Lattice gas on the bcc lattice, with a hard core, V₆ and V₇

The infinite bcc lattice consists of the integer points (x, y, z) with all three coordinates even or all odd, with metric R² = x² + y² + z². Each site has an occupation n = 0 or 1, and H = Σ V nᵢnⱼ, counting each pair once, with couplings labelled by symmetry class. No two particles may form a pair of class 1, 2, 3, 4 or 5.

class | R² | example | pairs per site
1 | 3 | (0,0,0) to (1,1,1) | 4
2 | 4 | (0,0,0) to (2,0,0) | 3
3 | 8 | (0,0,0) to (2,2,0) | 6
4 | 11 | (0,0,0) to (3,1,1) | 12
5 | 12 | (0,0,0) to (2,2,2) | 4
6 | 16 | (0,0,0) to (4,0,0) | 3
7 | 19 | (0,0,0) to (3,3,1) | 12

Bound the least energy per site E₀ at each density θ from 0 to close packing, for (V₆, V₇) = (−5, 3) and (8, 1).

With spatial averages θ = ⟨n⟩ and P = ⟨nᵢnⱼ⟩, the energy per site is E = 3V₆P₆ + 12V₇P₇. An inequality that holds in every state of a small cluster can be averaged over all the cluster's symmetry images. That makes it a linear constraint on these moments in any configuration, periodic or not. Below, a, b, c, … are the values on a cluster's sites, in order, and brackets give the classes of their pairs. Coexisting domains of two structures attain the chord between their points (θ, E). Kanamori's method proves a chord to be E₀ by writing E minus the chord as a sum of nonnegative terms.

For (−5, 3), E = −15P₆ + 36P₇. A search of periodic cells suggests these structures, with moments (θ, P₆, P₇):
I: the empty lattice; (0, 0, 0); E = 0
II: particles only at (0,0,0), with periods (4,0,0), (0,4,0), (0,0,4) (16-site cell, space group Pm-3m); (1/16, 1/16, 0); E = −15/16
III: particles only where 6x + 5y + 3z ≡ 0 mod 15 (15-site cell, space group I4/m); (1/15, 0, 1/45); E = 4/5

On the triangle a (0,0,0), b (4,0,0), c (1,3,1) [ac excluded; ab in class 6; bc in 7], the integer N = a−b+c has ⟨N⟩ = θ and ⟨N²⟩ = 3θ − 2P₆ − 2P₇, so N(N−1) ≥ 0 gives L₁ = θ − P₆ − P₇ ≥ 0.
Chord I–II is exact, as E + 15θ = 15L₁ + 51P₇ ≥ 0.
On the 24-site cluster a (0,0,−2), b (2,0,−2), c (−1,−1,−1), d (1,−1,−1), e (3,−1,−1), f (−1,1,−1), g (1,1,−1), k (3,1,−1), l (0,−2,0), m (2,−2,0), o (0,0,0), p (2,0,0), r (0,2,0), s (2,2,0), t (−1,−1,1), u (1,−1,1), v (3,−1,1), w (−1,1,1), β (1,1,1), γ (3,1,1), ζ (0,0,2), η (2,0,2), κ (0,2,2), ξ (2,2,2), add these lines, whose means follow the arrows:
  −(a + b + d + g + l + m + o + p + r + s + u + β + ζ + η + κ + ξ) → −16θ
  aζ + bη + lr + ms − (ce + fk + tv + wγ) → 0, in class 6
  cκ + dκ + dξ + eξ → 4P₇
  aη + aκ + bζ + bξ + ls + lκ + mr + mξ − (ck + cv + ef + et + fγ + kw + tγ + vw) → 0, in a further class 8, with R² = 20
  aξ + bκ + lξ + mκ − (cγ + ew + fv + kt) → 0, in a further class 9, with R² = 24
Over 93 allowed states the least sum is −1, so L₂ = 1 − 16θ + 4P₇ ≥ 0.
On a (0,0,−2), b (2,0,−2), c (−1,−1,−1), d (1,−1,−1), e (3,−1,−1), f (−1,1,−1), g (1,1,−1), k (3,1,−1), l (0,−2,0), m (2,−2,0), o (−2,0,0), p (0,0,0), r (2,0,0), s (0,2,0), t (2,2,0), u (−1,−1,1), v (1,−1,1), w (3,−1,1), β (−1,1,1), γ (1,1,1), ζ (3,1,1), η (0,0,2), κ (2,0,2), ξ (0,2,2), π (2,2,2), add:
  −(a + d + g + l + o + p + r + s + t + v + γ + η + κ + ξ + π) → −15θ
  aη + ls + or − (ce + fk + uw + βζ) → −P₆
  cξ + dξ + dπ + eπ − (bu + bβ + fm + mβ) → 0, in class 7
  aκ + aξ + bπ + lt + lξ + mπ + ot + oκ − (ck + cw + ef + eu + fζ + kβ + uζ + wβ) → 0, in class 8
  aπ + lπ + oπ − (eβ + fw + ku) → 0, in class 9
Over 109 allowed states the least sum is −1, so L₃ = 1 − 15θ − P₆ ≥ 0.
On the sites of L₃, add:
  2e − (f + u) − 4(a + d + g + l + o + p + r + s + t + v + β + γ + η + κ + ξ + π) → −64θ
  4(aη + ls + or) − 3(fk + uw) − 4ce → 2P₆
  4(cξ + dξ + dπ + fπ + uπ) + fκ + tu − 2(es + eη) − 3(bu + fm) → 12P₇
  4(aκ + aξ + lt + lξ + ot + oκ) − 3(fζ + uζ) − 4(ck + cw) − 5(ef + eu) → 0, in class 8
  4(aπ + lπ + oπ) − 2eβ − 3(fw + ku) − 4cζ → 0, in class 9
  2cπ − 2eξ → 0, in a further class 10′, with R² = 27
Over 109 allowed states the least sum is −4, so L₄ = 2 − 32θ + P₆ + 6P₇ ≥ 0.
Chord II–III is not proved: E − (417θ − 624/23) = (135/23)L₂ + (393/23)L₃ + (48/23)L₄ ≥ 0 falls 3/23 short, at moments (3/46, 1/46, 1/92) for which no structure was found.
Also 1/15 − θ = (1/15)L₃ + (1/15)P₆, so III is close-packed.

A linear program at fixed θ also bounds E₀, starting from the range that the one-site moment leaves each term alone (Fréchet's inequalities). The table gives its bound at the θ of II and III as larger clusters are admitted, and the worst gap there, relative to |E| = 15/16 of II.

θ | 1/16 | 1/15 | gap
each term alone (Fréchet) | −15/16 | −1 | 192%
plus L on ≤ 3 sites | −15/16 | −1 | 192%
plus L on ≤ 24 sites | −15/16 | −3/20 | 101%
plus L on ≤ 25 sites | −15/16 | 4/5 | 0

For (8, 1), E = 24P₆ + 12P₇. The candidates are:
I: θ = 0, E = 0
IV: particles only where 4x + y + 2z ≡ 0 mod 18 (18-site cell, space group R-3); (1/18, 0, 0); E = 0
III: θ = 1/15, E = 4/15

Chord I–IV is exact, as E = 24P₆ + 12P₇ ≥ 0.
On a (0,0,−2), b (2,0,−2), c (−1,−1,−1), d (1,−1,−1), e (3,−1,−1), f (−1,1,−1), g (1,1,−1), k (3,1,−1), l (0,−2,0), m (2,−2,0), o (0,0,0), p (2,0,0), r (4,0,0), s (0,2,0), t (2,2,0), u (−1,−1,1), v (1,−1,1), w (3,−1,1), β (−1,1,1), γ (1,1,1), ζ (3,1,1), η (0,0,2), κ (2,0,2), ξ (0,2,2), add:
  2(r + ξ) − (a + b + c + d + e + f + g + k + l + m + o + p + s + t + u + v + w + β + γ + ζ + η + κ) → −18θ
  3(aη + ls) + bκ + ce + fk + mt + uw + βζ − 2or → 10P₆
  aw + aζ + bu + bβ + ct + cκ + es + eη + fm + fκ + kl + kη + lζ + mβ + sw + tu − 2(cξ + dξ) → 12P₇
  aκ + bη + ck + cw + ef + eu + fζ + kβ + lt + ms + uζ + wβ − 2(ar + aξ + lr + lξ + rs + rη) → 0, in class 8
  cζ + eβ + fw + ku − 2(bξ + mξ) → 0, in class 9
Over 94 allowed states the least sum is −1, so L₅ = 1 − 18θ + 10P₆ + 12P₇ ≥ 0.
On a cluster of 25 sites, optimized weights (not listed), checked on all 109 allowed states, give L₆ = 5 − 86θ + 34P₆ + 36P₇ ≥ 0.
Chord IV–III is not proved: E − (24θ − 11/8) = (7/16)L₅ + (3/16)L₆ + (53/4)P₆ ≥ 0 falls 1/24 short, at moments (1/16, 0, 1/96) for which no structure was found.
At θ = 1/15 the linear program's bound, with Fréchet's inequalities always kept, drops from 4/15 to 11/45 without L₄. No other single L matters there.

The searches whose results were kept took 0.6 s, with candidate clusters and inequalities already listed.